Weighted cluster bounds for the Hubbard model on the kagome lattice at n = 1

Spin-½ electrons move on an infinite two-dimensional lattice with sites A, B and C in each cell. Each cell's bonds, with the far end's cell offset in brackets, are A–B, A–C, B–C, B–A(1,0), C–A(0,1), B–C(1,−1). Each site has four bonds.

  H = −Σ_bonds t T_ij + Σ_sites U d_i,

with T_ij = Σ_σ (c†_iσ c_jσ + h.c.), n_i = n_i↑ + n_i↓ and d_i = n_i↑ n_i↓. Here t = 1 and U = 6. There is n = 1 electron per site, and e is the ground-state energy per site. How well do clusters of 2 to 9 sites, and stars, bound e from below?

Bounds are rounded outwards (lower ones down, upper ones up), and levels are rounded down unless marked “about”. Unless stated otherwise, gaps and percentages come from the printed numbers.

Single bonds. Sharing each site's terms equally among its bonds writes H as a sum of two-site operators h.
  6 per cell: h = −T_12 + 1.5(d_1 + d_2). Its covalent and even ionic singlets form [[0, −2], [−2, 1.5]]. With N = 0 to 4 electrons the lowest levels are 0, −1, 0.75 − 0.25√73 ≥ −1.3861, 0.5 and 3.
A bond holds N = 2 on average, and that level lies on the levels' lower convex hull, so e ≥ 2 × [−1.3861] = −2.7722.

Stars. Give each site its own terms, with μ = 3, and half of each of its bonds. Its neighbours then enter through a single orbital 2, with hopping ½√(Σt²).
  Σt² = 4 × 1², so h = −T_12 + 6 d_1 − 3 n_1, with lowest levels 0, −1.5 − 0.5√13 ≥ −3.3028, −4, −1.5 − 0.5√13 ≥ −3.3028 and 0 for N = 0 to 4.
So e ≥ [3 × (−4.0000) + 3 × 3]/3 = −1.0000.

Upper bounds come from trial states. Uncorrelated sites, filled at random so as to minimize just the on-site terms, have energy 0. A Hartree–Fock state in a doubled cell (local spins up to 0.42, hardly any net spin) gives e ≤ −0.4855. Separate strips holding 8/9 of the bonds, in matrix-product states of bond dimension 120, give e ≤ −0.5479. A gap is the distance from a lower bound to −0.5479, relative to the energy 0.5479 gained over the uncorrelated sites.

Anderson's clusters. Averaging a ground state over the lattice's symmetries keeps its energy and gives equivalent terms equal means. All sites are equivalent. So if a cluster operator h has the same total coefficient, for each type of term, as one cell of H − μ Σ n_i, then 3e − 3μ = ⟨h⟩, which is at least the lowest level λ of h over all sectors of particle number and Sᶻ. Each bound has its own best μ, and a cluster's means refer to a mixture of the lowest states of h with the right density. The table gives the lower bound on e when each total is shared equally, and when the shares are optimized. Sites are named by position, so B10 is site B of cell (1,0).
row | sites | shape | bonds | largest sector | equal weights | optimized | gap | seconds
(a) | A00 B00 C00 | triangle | 3 | 9 | −1.0298 | −1.0298 | 88% | <0.1
(b) | A00 B00 C00 A01 | triangle, one dangling site | 4 | 36 | −1.2841 | −0.9807 | 79% | 0.1
(c) | A01 B01 C01 C10 A11 | two triangles | 6 | 100 | −0.9547 | −0.8930 | 63% | 0.1
(d) | A01 B01 C01 A02 C10 A11 | two triangles, one dangling site | 7 | 400 | −1.0936 | −0.8792 | 60% | 0.8
(e) | A01 B01 C01 A10 B10 C10 A11 | three triangles | 9 | 1225 | −0.9224 | −0.8392 | 53% | 1
(f) | A01 B01 C01 A02 B02 C10 A11 C11 | two triangles, 6-ring | 10 | 4900 | −1.0451 | −0.8688 | 59% | 12
(g) | A01 B01 C01 A02 C10 A11 B11 C11 | three triangles, one dangling site | 10 | 4900 | −1.0210 | −0.8351 | 52% | 11
(h) | A01 B01 C01 A10 B10 C10 A11 B11 C11 | four triangles | 12 | 15876 | −0.8952 | −0.7758 | 42% | 34
With equal weights (b), (d), (f) and (g) each lose to some smaller cluster. Optimized, (c) with 5 sites beats every equal-weight row.

Number the sites as listed, from 1. Row (b) has bonds 12 13 23 34. Its optimized weights, at μ = 4.15, round to
  h = −1.67 T_12 − 3.88(T_13 + T_23)/2 − 0.45 T_34 + 9.89(d_1 + d_2)/2 + 8.18 d_3 − 0.07 d_4 − 7.34(n_1 + n_2)/2 − 5.22 n_3 + 0.11 n_4.
With 0, 1, 2, … electrons the lowest levels are about 0.00, −8.04, −14.44, −15.390, −15.394, −15.388, −14.38, −11.43, −6.90. The proved minimum gives e ≥ [−15.3942 + 4.15 × 3]/3 = −0.9814. A separate certificate, not shown, has less rounded coefficients, and its own minimum over all particle numbers gives −0.9807.

Row (c) has bonds 12 13 23 24 25 45. Its optimized weights, at μ = 3.76, round to
  h = −4.99(T_12 + T_23 + T_24 + T_25)/4 − 1.01(T_13 + T_45)/2 + 7.96(d_1 + d_3 + d_4 + d_5)/4 + 10.04 d_2 − 5.52(n_1 + n_3 + n_4 + n_5)/4 − 5.76 n_2.
The levels are about 0.00, −6.98, −10.69, −12.39, −13.76, −13.959, −13.921, −12.94, −11.98, −10.01, −4.56. The proved minimum gives e ≥ [−13.9589 + 3.76 × 3]/3 ≥ −0.8930.

Row (d) has bonds 12 13 23 25 26 34 56. Its optimized weights, at μ = 3.65, round to
  h = −1.22 T_12 − 0.63 T_13 − 1.29 T_23 − 2.25(T_25 + T_26)/2 − 0.15 T_34 − 0.46 T_56 + 2.25 d_1 + 9.07 d_2 + 2.88 d_3 − 0.03 d_4 + 3.83(d_5 + d_6)/2 − 1.45 n_1 − 5.24 n_2 − 1.83 n_3 + 0.05 n_4 − 2.48(n_5 + n_6)/2.
The levels are about 0.00, −6.51, −10.29, −12.03, −13.42, −13.590, −13.588, −13.580, −13.35, −12.32, −10.99, −8.93, −3.90. The proved minimum gives e ≥ [−13.5905 + 3.65 × 3]/3 ≥ −0.8802. A separate certificate with less rounded coefficients gives −0.8792.

Row (e) has bonds 12 13 23 26 27 45 46 56 67. In its certificate, at μ = 3.5, h is the sum over rows of the coefficient times the average of the operators.
operators | equal share | mean at equal shares (uncertified) | optimized coefficient, rounded
T_ij, total −6:
  T_12, T_23, T_46, T_56 | 4/9 | 0.79 | −2.76
  T_13, T_45 | 2/9 | 0.83 | −0.38
  T_26 | 1/9 | 0.62 | −1.31
  T_27, T_67 | 2/9 | 0.97 | −1.55
d_i, total 18:
  d_1, d_3, d_4, d_5 | 4/7 | 0.12 | 3.85
  d_2, d_6 | 2/7 | 0.13 | 12.17
  d_7 | 1/7 | 0.12 | 1.98
n_i, total −10.5:
  n_1, n_3, n_4, n_5 | 4/7 | 1.03 | −2.43
  n_2, n_6 | 2/7 | 0.95 | −6.95
  n_7 | 1/7 | 1.01 | −1.12
The levels are about 0.00, −5.29, −9.22, −10.59, −11.76, −12.53, −12.96, −13.018, −13.003, −12.54, −12.09, −11.25, −9.97, −7.16, −3.00. The proved minimum gives e ≥ [−13.0176 + 3.5 × 3]/3 = −0.8392. Equal weights let ⟨T_27⟩ exceed ⟨T_26⟩ by 0.35, and the optimum brings both to about 0.80.

Reweighting (e) gains 0.0832, or 22% of its gap at equal weights. By the unrounded bounds of separate runs, reweighting only T_ij gives 15% of that gain, only n_i gives 8% and only d_i gives under 1%. Reweighting all but T_ij gives 38%, all but n_i gives 19% and all but d_i gives 20%.

The gap 0.2913 of (e) splits among the terms of H by the difference of their uncertified means:
term | coefficient per site | mean in the bound | in the best trial state | part of the gap
T_ij | −2 | 0.8022 | 0.5350 | 0.534
d_i | 6 | 0.1275 | 0.0870 | −0.243

Result: −0.7758 ≤ e ≤ −0.5479, a gap of 42%. The lower bound comes from row (h), by a separate certificate that is not shown. The best mean-field energy found, −0.4855, is too high by 0.0624 to 0.2903.